Is the CCSD density matrix that of any state? Fluorophosphaethyne (FCP) with C–F at 1.5 Å, (12e, 10o)

The model geometry is linear, with these bond lengths in Å: C–P 1.55; C–F 1.27. From there C–F is set to 1.5 Å, the pieces moving rigidly. H is the Coulomb Hamiltonian of 12 electrons in the 10 natural orbitals of a ¹A₁ CASSCF/cc-pVDZ solution, with 9 inner orbitals (7 a₁, 1 b₁, 1 b₂) kept full. This finite model is defined by its integrals in double precision, and its lower bounds say nothing about the continuum.

Orbitals (C2v labels; main atomic weights):
1 (b₁), 2 (b₂): F 2pπ
3 (a₁): σ(C–P); P 3p 44%, C 2s 44%
4 (a₁): σ(C–F); F 2p 68%, C 2p 24%
5 (b₁), 6 (b₂): π(C–P); P 3p 51%, C 2p 48%
7 (b₁), 8 (b₂): π*(C–P); C 2p 49%, P 3p 47%
9 (a₁): σ*(C–F); C 2s 31%, C 2p 27%, F 2p 27%
10 (a₁): σ*(C–P); P 3p 39%, C 2p 27%

The determinant Φ with occupations |2222220000⟩ lies at −477.9222 hartree. E is H's lowest singlet eigenvalue, in millihartree (mEh) from there, and −E will be called the correlation energy. Which positivity conditions do the CCSD moments break, and does that take the CCSD energy below E?

Energy bounds are rounded outwards (lower ones down, upper ones up), and the Hartree–Fock, MP2, CCSD and CCSD(T) energies towards E. The bounds' gaps, and the percentages that follow, come from the printed numbers.

⟨H⟩ is linear in the one- and two-electron density matrices (the moments), so its minimum under conditions that every state obeys is a lower bound, here certified in interval arithmetic. The minimizing moments are called the optimum. With annihilators a, occupations n = a†a and their total N, ⟨B†B⟩ ≥ 0 for any linear combination B of monomials aa (D), a†a† (Q) or a†a (G). For aaa (T1) or a†aa (T2), the three-electron terms cancel in ⟨B†B + BB†⟩ ≥ 0. The moments are spin-invariant, and obey the sum rules ⟨X(N − 12)⟩ = ⟨XS_z⟩ = 0 for X = 1 or a†a.

Full CI (3,588 ¹A₁ functions) gives a state Ψ with the leading weights |2222220000⟩ 0.881, |2222111100⟩ 0.021, |2222022000⟩ 0.019, |2222200200⟩ 0.019, |2220220020⟩ 0.016, |2212121001⟩ 0.0042. Ψ proves E ≤ −160.699 and is numerically exact, so a lower bound's gap to that is its own slack. MP2, CCSD (iterated from the CISD amplitudes) and CCSD(T) are floating-point values for the same H, on the restricted Hartree–Fock solution that Φ relaxes to. Its HOMO–LUMO gap is 0.56 hartree. In mEh from Φ, it lies at −1.252, MP2 at −143.248, CCSD at −156.239 and CCSD(T) at −158.587.

The CCSD moments are symmetrized matrix elements between its left (Λ) and right states. They obey the sum rules and give its energy, but since the two states differ, squares need not be positive. Like the optima, they are uncertified. In this selection, n with no arrow counts both spins, and S is an orbital's spin.
rounded mean of | Ψ | CCSD | DQG+T1+T2 | DQG
n₁, n₂ | 1.994 | 1.996 | 1.994 | 1.991
n₃ | 1.971 | 1.973 | 1.970 | 1.962
n₄ | 1.946 | 1.950 | 1.945 | 1.941
n₅, n₆ | 1.921 | 1.926 | 1.918 | 1.907
n₇, n₈ | 0.085 | 0.078 | 0.088 | 0.101
n₉ | 0.062 | 0.057 | 0.064 | 0.071
n₁₀ | 0.020 | 0.019 | 0.021 | 0.027
a†₇↑a†₇↓a₅↓a₅↑ | −0.141 | −0.138 | −0.143 | −0.149
a†₉↑a†₉↓a₄↓a₄↑ | −0.130 | −0.130 | −0.130 | −0.138
a†₁₀↑a†₁₀↓a₃↓a₃↑ | −0.038 | −0.038 | −0.039 | −0.065
S₅·S₇ | −0.017 | −0.015 | −0.016 | −0.016
S₅·S₆ | −0.010 | −0.010 | −0.011 | −0.016

An eigenvalue is the least value of a condition's mean square over B with coefficients of norm 1. For the CCSD moments:
condition | eigenvalue | its operator B
D | −0.00038 | 0.70 a₇↓a₇↑ − 0.70 a₈↓a₈↑ + …
Q | −0.00045 | 0.70 a†₅↑a†₅↓ − 0.70 a†₆↑a†₆↓ + …
G | −0.00036 | 0.70 a†₅↑a₇↓ + 0.70 a†₆↑a₈↓ + …
T1 | −0.00017 | 0.79 a₈↓a₈↑a₂↑ − 0.37 a₈↓a₇↑a₁↑ + 0.29 a₈↑a₇↓a₁↑ − 0.23 a₉↓a₉↑a₂↑ + 0.13 a₇↓a₇↑a₂↑ + …
T2 | −0.00024 | 0.37 n₆↑a₈↑ + 0.30 a†₅↑a₇↑a₆↑ − 0.27 a†₄↑a₉↑a₂↑ − 0.27 n₈↓a₈↑ + 0.25 a†₅↓a₇↑a₆↓ + …

CCSD violates D, for example on orbitals 5, 6 [π(C–P)] and 7, 8 [π*(C–P)]. Take B₁ = a₆↓a₅↑, B₂ = a₆↑a₅↓ and B₃ = a₈↓a₇↑.
rounded mean of | Ψ | CCSD
B₁†B₁ = n₅↑n₆↓ | 0.93224 | 0.93519
B₂†B₂ = n₅↓n₆↑ | 0.93224 | 0.93519
B₃†B₃ = n₇↑n₈↓ | 0.01183 | 0.00887
B₁†B₂ = a†₅↑a†₆↓a₆↑a₅↓ | −0.00666 | −0.00699
B₁†B₃ = a†₅↑a†₆↓a₈↓a₇↑ | 0.08711 | 0.08301
B₂†B₃ = a†₅↓a†₆↑a₈↓a₇↑ | −0.03896 | −0.04052
For B = 2B₁ − B₂ − 21B₃, the last column gives ⟨B†B⟩ = 4×0.93519 + 0.93519 + 441×0.00887 + 4×0.00699 − 84×0.08301 − 42×0.04052 = −0.05910, against 0.95131 in Ψ.

CCSD violates Q, for example on orbitals 5, 6 [π(C–P)] and 7, 8 [π*(C–P)]. Take B₁ = a†₇↑a†₈↓, B₂ = a†₇↓a†₈↑ and B₃ = a†₅↑a†₆↓.
rounded mean of | Ψ | CCSD
B₁†B₁ = (1−n₇↑)(1−n₈↓) = 1 − n₇↑ − n₈↓ + n₇↑n₈↓ | 0.92678 | 0.93123
B₂†B₂ = (1−n₇↓)(1−n₈↑) = 1 − n₇↓ − n₈↑ + n₇↓n₈↑ | 0.92678 | 0.93123
B₃†B₃ = (1−n₅↑)(1−n₆↓) = 1 − n₅↑ − n₆↓ + n₅↑n₆↓ | 0.01145 | 0.00882
B₁†B₂ = a₈↓a₇↑a†₇↓a†₈↑ = a†₇↓a†₈↑a₈↓a₇↑ | −0.00665 | −0.00700
B₁†B₃ = a₈↓a₇↑a†₅↑a†₆↓ = a†₅↑a†₆↓a₈↓a₇↑ | 0.08711 | 0.08301
B₂†B₃ = a₈↑a₇↓a†₅↑a†₆↓ = a†₅↑a†₆↓a₈↑a₇↓ | −0.03896 | −0.04052
For B = 2B₁ − B₂ − 21B₃, the last column gives ⟨B†B⟩ = 4×0.93123 + 0.93123 + 441×0.00882 + 4×0.00700 − 84×0.08301 − 42×0.04052 = −0.10091, against 0.75639 in Ψ.

CCSD violates G, for example on orbitals 5, 6 [π(C–P)] and 7, 8 [π*(C–P)]. Take B₁ = a†₇↑a₆↓, B₂ = a†₈↑a₅↓ and B₃ = a†₅↑a₈↓.
rounded mean of | Ψ | CCSD
B₁†B₁ = n₆↓(1−n₇↑) = n₆↓ − n₆↓n₇↑ | 0.92815 | 0.93170
B₂†B₂ = n₅↓(1−n₈↑) = n₅↓ − n₅↓n₈↑ | 0.92815 | 0.93170
B₃†B₃ = (1−n₅↑)n₈↓ = n₈↓ − n₅↑n₈↓ | 0.01028 | 0.00734
B₁†B₂ = a†₆↓a₇↑a†₈↑a₅↓ = −a†₆↓a†₈↑a₇↑a₅↓ | −0.00251 | −0.00257
B₁†B₃ = a†₆↓a₇↑a†₅↑a₈↓ = −a†₅↑a†₆↓a₈↓a₇↑ | −0.08711 | −0.08301
B₂†B₃ = a†₅↓a₈↑a†₅↑a₈↓ = −a†₅↑a†₅↓a₈↓a₈↑ | 0.01489 | 0.01494
For B = 4B₁ − B₂ + 42B₃, the last column gives ⟨B†B⟩ = 16×0.93170 + 0.93170 + 1764×0.00734 + 8×0.00257 − 336×0.08301 − 84×0.01494 = −0.33910, against 3.41283 in Ψ.

CCSD violates T2, for example on orbitals 2 [F 2pπ], 5, 6 [π(C–P)] and 7, 8 [π*(C–P)]. Take B₁ = a†₈↓a₅↑a₂↑, B₂ = a†₇↓a₆↑a₂↑, B₃ = a†₅↓a₈↑a₂↑ and B₄ = a†₅↓a₈↑a₆↑, with {B₁†, B₄} = 0 (braces are anticommutators).
rounded mean of | Ψ | CCSD
{B₁†, B₁} = n₂↑n₅↑(1−n₈↓) + (1−n₂↑)(1−n₅↑)n₈↓ = n₈↓ + n₂↑n₅↑ − n₂↑n₈↓ − n₅↑n₈↓ | 0.925677 | 0.929819
{B₂†, B₂} = n₂↑n₆↑(1−n₇↓) + (1−n₂↑)(1−n₆↑)n₇↓ | 0.925519 | 0.929755
{B₃†, B₃} = n₂↑(1−n₅↓)n₈↑ + (1−n₂↑)n₅↓(1−n₈↑) | 0.010466 | 0.007645
{B₄†, B₄} = (1−n₅↓)n₆↑n₈↑ + n₅↓(1−n₆↑)(1−n₈↑) | 0.002400 | 0.002305
{B₁†, B₂} = −[n₂↑ + (1−n₂↑)]a†₅↑a†₇↓a₈↓a₆↑ = −a†₅↑a†₇↓a₈↓a₆↑ | −0.002513 | −0.002573
{B₁†, B₃} = −[n₂↑ + (1−n₂↑)]a†₅↑a†₅↓a₈↓a₈↑ = −a†₅↑a†₅↓a₈↓a₈↑ | 0.014889 | 0.014939
{B₂†, B₃} = −[n₂↑ + (1−n₂↑)]a†₅↓a†₆↑a₈↑a₇↓ = −a†₅↓a†₆↑a₈↑a₇↓ | −0.087111 | −0.083014
{B₂†, B₄} = −[n₆↑ + (1−n₆↑)]a†₂↑a†₅↓a₈↑a₇↓ = −a†₂↑a†₅↓a₈↑a₇↓ | −0.002372 | −0.001153
{B₃†, B₄} = [(1−n₅↓)n₈↑ − n₅↓(1−n₈↑)]a†₂↑a₆↑ = −(n₅↓ − n₈↑)a†₂↑a₆↑ | 0.000501 | 0.000363
For B = B₁ − 5B₂ − 55B₃ + 6B₄, the last column gives ⟨B†B + BB†⟩ = 0.929819 + 25×0.929755 + 3025×0.007645 + 36×0.002305 + 10×0.002573 − 110×0.014939 − 550×0.083014 + 60×0.001153 − 660×0.000363 = −0.062861, against 6.097652 in Ψ.

The lower bounds L are:
conditions | L | gap over −E | seconds
DQ | −1060.233 | 560% | 0.3
DQG | −179.622 | 12% | 0.4
DQG+T1 | −170.948 | 6.4% | 0.9
DQG+T1+T2 | −162.203 | 0.94% | 7.9
Each comes with an identity ⟨H⟩ − L = a sum of squares, which holds for any moments that obey the sum rules. Split by condition, the certificates found give, in mEh:
certificate | moments | D | Q | G | T1 | T2 | rounding | ⟨H⟩ − L
DQ | Ψ | 165.449 | 734.085 | – | – | – | 0.000 | 899.534
DQ | CCSD | 165.207 | 738.787 | – | – | – | 0.000 | 903.994
DQG | Ψ | 1.504 | 3.708 | 13.711 | – | – | 0.000 | 18.923
DQG | CCSD | 1.459 | 3.866 | 18.058 | – | – | 0.000 | 23.383
DQG+T1 | Ψ | 0.115 | 1.106 | 4.227 | 4.801 | – | 0.000 | 10.249
DQG+T1 | CCSD | 0.082 | 1.310 | 9.203 | 4.114 | – | 0.000 | 14.709
DQG+T1+T2 | Ψ | 0.000 | 0.025 | 0.482 | 0.000 | 0.996 | 0.001 | 1.504
DQG+T1+T2 | CCSD | 0.000 | 0.199 | 2.267 | 0.000 | 3.498 | 0.000 | 5.964

CCSD is at least 4.460 mEh above E (about 2.8% of −E), although no state has its moments. CCSD(T) is at least 2.112 mEh above E (about 1.3% of −E). MP2 is at least 17.451 mEh above E (about 11% of −E).